The anatomy of a DQG certificate for dichlorine (Cl₂) at 4.1 Å, (10e, 10o)

The bond is stretched from 2.03 to 4.1 Å. H is the Coulomb Hamiltonian of 10 electrons in the 10 natural orbitals of a ¹Ag CASSCF/cc-pVDZ solution, with 12 inner orbitals (4 ag, 1 b₂g, 1 b₃g, 4 b₁u, 1 b₂u, 1 b₃u) kept full. This finite model is defined by its integrals in double precision, and its lower bounds say nothing about the continuum.

Orbitals (D2h labels; main atomic weights; outer means beyond the valence shells):
1 (b₂u), 2 (b₃u): π; Cl 3p 100%
3 (b₂g), 4 (b₃g): π*; Cl 3p 100%
5 (ag): σ; Cl 3p 100%
6 (b₁u): σ*; Cl 3p 100%
7 (ag), 8 (b₁g), 9 (au), 10 (b₁u): outer Cl dδ

The determinant Φ with occupations |2222200000⟩ lies at −918.7471 hartree. E is H's lowest singlet eigenvalue, in millihartree (mEh) from there, and −E will be called the correlation energy. Which spin and symmetry blocks of the D, Q and G conditions carry the lower bound, and which squares hold its slack?

Energy bounds are rounded outwards (lower ones down, upper ones up). The gaps and percentages that follow come from the printed numbers, except the channels' shares in Φ and Ψ, which are rounded to add up to 100%.

⟨H⟩ is linear in the one- and two-electron density matrices (the moments), so its minimum under conditions that every state obeys is a lower bound, here certified in interval arithmetic. The minimizing moments are called the optimum. With annihilators a, occupations n = a†a and their total N, ⟨B†B⟩ ≥ 0 for any linear combination B of monomials aa (D), a†a† (Q) or a†a (G). For aaa (T1) or a†aa (T2), the three-electron terms cancel in ⟨B†B + BB†⟩ ≥ 0. T2′ is ⟨B†B + CC†⟩ ≥ 0, where C is of type a†aa and B adds single annihilators to it. The moments are spin-invariant, and obey the sum rules ⟨X(N − 10)⟩ = ⟨XS_z⟩ = 0 for X = 1 or a†a. So the 10 electrons form 15 singlet and 30 triplet pairs, as do the 10 holes. The singlet operators are P(p,q) = (a_p↑a_q↓ + a_q↑a_p↓)/√2, P(p,p) = a_p↑a_p↓ and C(p,q) = (a†_p↑a_q↑ + a†_p↓a_q↓)/√2, and the triplets are represented by R(p,q) = a_p↑a_q↑ and M(p,q) = a†_p↑a_q↓. Each condition thus splits into a singlet and a triplet channel, which are matrices with a row for each operator.

Full CI (2,528 ¹Ag functions) gives a state Ψ with the leading weights |2222200000⟩ 0.528, |2222020000⟩ 0.450, |1221200110⟩ 0.00083, |2112200110⟩ 0.00083, |1221201001⟩ 0.00083, |2112201001⟩ 0.00083 and occupations 1.989, 1.989, 1.989, 1.989, 1.080, 0.920, 0.011, 0.011, 0.011, 0.011. With such a weight, Φ may lie well above the Hartree–Fock determinant, which would make relative gaps look smaller. Ψ proves E ≤ −240.7180 and is numerically exact, so a lower bound's gap to that is its own slack. DQG gives E ≥ −245.68 in 0.3 s, a gap of 4.962 mEh, or 2.1% of the correlation energy.

The multipliers found write H − L = Σ w B†B, with L the bound and w ≥ 0 in mEh, up to the sum rules and the spin average. So in Φ the squares add up to −L = 245.68 mEh. These are the largest, with the leading terms of each normalized B (all such details are uncertified).
block | terms of B that annihilate Φ | its other terms | w | ⟨B†B⟩ in Φ | product
G singlet B₁u | 0.33 C(7,10) + 0.33 C(8,9) + 0.33 C(9,8) + … | 0.30 C(6,5) | 1693 | 0.088 | 149
Q singlet Ag | 0.69 P†(5,5) − 0.20 P†(3,3) − 0.20 P†(4,4) + … | 0.62 P†(6,6) + … | 62.2 | 0.39 | 24.3
Q singlet Ag | 0.47 P†(3,3) + 0.47 P†(4,4) + 0.45 P†(1,1) + … | 0.26 P†(6,6) + 0.04 P†(7,7) + 0.04 P†(8,8) + 0.04 P†(9,9) + 0.04 P†(10,10) | 181 | 0.076 | 13.8
G singlet B₂u | 0.50 C(3,9) − 0.50 C(4,10) − 0.50 C(1,7) + … | −0.05 C(7,1) + 0.05 C(8,2) + 0.05 C(9,3) − 0.05 C(10,4) | 826 | 0.012 | 9.91
That is 80% of the sum.

In Ψ they add up to the gap, and the bound would be exact if every B annihilated Ψ. These are the largest there.
block | terms of B that annihilate Φ | its other terms | w | ⟨B†B⟩ in Ψ | product
G triplet B₁u | 0.46 M(7,10) + 0.46 M(8,9) + 0.46 M(9,8) + … | 0.05 M(6,5) | 511 | 0.0011 | 0.562
G triplet Ag | 0.47 M(5,5) + 0.45 M(6,6) − 0.36 M(9,9) + … | none above 0.01 | 165 | 0.0030 | 0.495
D triplet B₂u | 0.50 R(3,9) + 0.50 R(4,10) + 0.50 R(1,7) + … | none above 0.01 | 1121 | 0.00038 | 0.426
D triplet B₃u | 0.50 R(3,10) − 0.50 R(4,9) − 0.50 R(1,8) + … | none above 0.01 | 1121 | 0.00038 | 0.426
That is 38% of the sum.

Each channel's share of those two sums, over all its squares before rounding, and the bound without it:
channel | rows | in Φ | in Ψ | E ≥ without it | factor on the gap
D singlet | 55 | 5% | 21% | −253.34 | ×2.54
D triplet | 45 | 1% | 35% | −258.36 | ×3.56
Q singlet | 55 | 16% | 15% | −286.1 | ×9.15
Q triplet | 45 | < 1% | 1% | −245.77 | ×1.02
G singlet | 100 | 75% | 5% | −3400 | ×637
G triplet | 100 | 3% | 23% | −251.67 | ×2.21

Without the G singlet, the optimum violates G, for example on orbitals 2 [π], 3 [π*] and 7, 8, 9, 10 [outer Cl dδ]. Take B₁ = a†₃↑a₂↑, B₂ = a†₇↑a₁₀↑ and B₃ = a†₈↓a₉↓.
rounded mean of | Ψ | optimum
B₁†B₁ = n₂↑(1−n₃↑) = n₂↑ − n₂↑n₃↑ | 0.006 | 0.500
B₂†B₂ = (1−n₇↑)n₁₀↑ = n₁₀↑ − n₇↑n₁₀↑ | 0.006 | 0.493
B₃†B₃ = (1−n₈↓)n₉↓ = n₉↓ − n₈↓n₉↓ | 0.006 | 0.493
B₁†B₂ = a†₂↑a₃↑a†₇↑a₁₀↑ = a†₂↑a†₇↑a₁₀↑a₃↑ | −0.002 | −0.499
B₁†B₃ = a†₂↑a₃↑a†₈↓a₉↓ = a†₂↑a†₈↓a₉↓a₃↑ | −0.001 | −0.499
B₂†B₃ = a†₁₀↑a₇↑a†₈↓a₉↓ = −a†₈↓a†₁₀↑a₉↓a₇↑ | 0.000 | −0.003
For B = B₁ + B₂ + B₃, the last column gives ⟨B†B⟩ = 0.500 + 0.493 + 0.493 − 2×0.499 − 2×0.499 − 2×0.003 = −0.516, against 0.012 in Ψ.

Without the Q singlet, the optimum violates Q, for example on orbitals 5 [σ] and 6 [σ*]. Take B₁ = a†₆↑a†₆↓ and B₂ = a†₅↑a†₅↓.
rounded mean of | Ψ | optimum
B₁†B₁ = (1−n₆↑)(1−n₆↓) = 1 − n₆↑ − n₆↓ + n₆↑n₆↓ | 0.540 | 0.124
B₂†B₂ = (1−n₅↑)(1−n₅↓) = 1 − n₅↑ − n₅↓ + n₅↑n₅↓ | 0.460 | 0.004
B₁†B₂ = a₆↓a₆↑a†₅↑a†₅↓ = a†₅↑a†₅↓a₆↓a₆↑ | −0.498 | −0.231
In the last column the cross term's size exceeds the Cauchy–Schwarz limit √(0.124×0.004) = 0.022. For B = B₁ + B₂, ⟨B†B⟩ = 0.124 + 0.004 − 2×0.231 = −0.334, against 0.004 in Ψ.

Without the D triplet, the optimum violates D, for example on orbitals 1 [π], 4 [π*] and 8, 9 [outer Cl dδ]. Take B₁ = a₉↑a₁↑ and B₂ = a₈↑a₄↑.
rounded mean of | Ψ | optimum
B₁†B₁ = n₁↑n₉↑ | 0.0038 | 0.0016
B₂†B₂ = n₄↑n₈↑ | 0.0038 | 0.0016
B₁†B₂ = a†₁↑a†₉↑a₈↑a₄↑ | −0.0018 | −0.0028
In the last column the cross term's size exceeds the Cauchy–Schwarz limit √(0.0016×0.0016) = 0.0016. For B = B₁ + B₂, ⟨B†B⟩ = 0.0016 + 0.0016 − 2×0.0028 = −0.0024, against 0.0040 in Ψ.

Without the D singlet, the optimum violates D, for example on orbitals 5 [σ], 6 [σ*] and 8, 9 [outer Cl dδ]. Take B₁ = a₆↓a₅↑ and B₂ = a₉↓a₈↑.
rounded mean of | Ψ | optimum
B₁†B₁ = n₅↑n₆↓ | 0.000 | 0.018
B₂†B₂ = n₈↑n₉↓ | 0.002 | 0.000
B₁†B₂ = a†₅↑a†₆↓a₉↓a₈↑ | 0.000 | −0.023
In the last column B₂ has a mean square of about zero, which by Cauchy–Schwarz leaves no room for such a cross term. For B = B₁ + B₂, ⟨B†B⟩ = 0.018 + 0.000 − 2×0.023 = −0.028, against 0.002 in Ψ.

Without the G triplet, the optimum violates G, for example on orbitals 7, 10 [outer Cl dδ]. Take B₁ = a†₁₀↑a₇↓ and B₂ = a†₇↑a₁₀↓.
rounded mean of | Ψ | optimum
B₁†B₁ = n₇↓(1−n₁₀↑) = n₇↓ − n₇↓n₁₀↑ | 0.004 | −0.001
B₂†B₂ = (1−n₇↑)n₁₀↓ = n₁₀↓ − n₇↑n₁₀↓ | 0.004 | −0.001
B₁†B₂ = a†₇↓a₁₀↑a†₇↑a₁₀↓ = −a†₇↑a†₇↓a₁₀↓a₁₀↑ | −0.002 | −0.005
The last column's −0.001 for B₁ is already impossible, and the cross term makes it worse. For B = B₁ + B₂, ⟨B†B⟩ = −0.001 − 0.001 − 2×0.005 = −0.012, against 0.004 in Ψ.

Dropping a single symmetry block of G gives these lower bounds, and factors on the gap.
symmetry | rows | singlet | triplet
Ag | 14 | −245.68 (×1.00) | −246.64 (×1.19)
B₁g | 12 | −247.27 (×1.32) | −245.68 (×1.00)
B₂g | 12 | −297.6 (×11.5) | −245.82 (×1.03)
B₃g | 12 | −297.6 (×11.5) | −245.82 (×1.03)
Au | 12 | −247.27 (×1.32) | −245.68 (×1.00)
B₁u | 14 | −3400 (×637) | −247.72 (×1.41)
B₂u | 12 | −302.3 (×12.4) | −245.82 (×1.03)
B₃u | 12 | −302.3 (×12.4) | −245.82 (×1.03)

Adding three-index channels to DQG, one at a time:
added | rows | E ≥ | gap closed | seconds
T1 doublet | 330 | −244.06 | 33% | 0.7
T1 quartet | 120 | −245.03 | 13% | 0.4
T2′ doublet | 1010 | −240.996 | 94% | 3.5
T2′ quartet | 450 | −242.523 | 64% | 1.0
all four | 1910 | −240.7649 | 99.1% | 5.7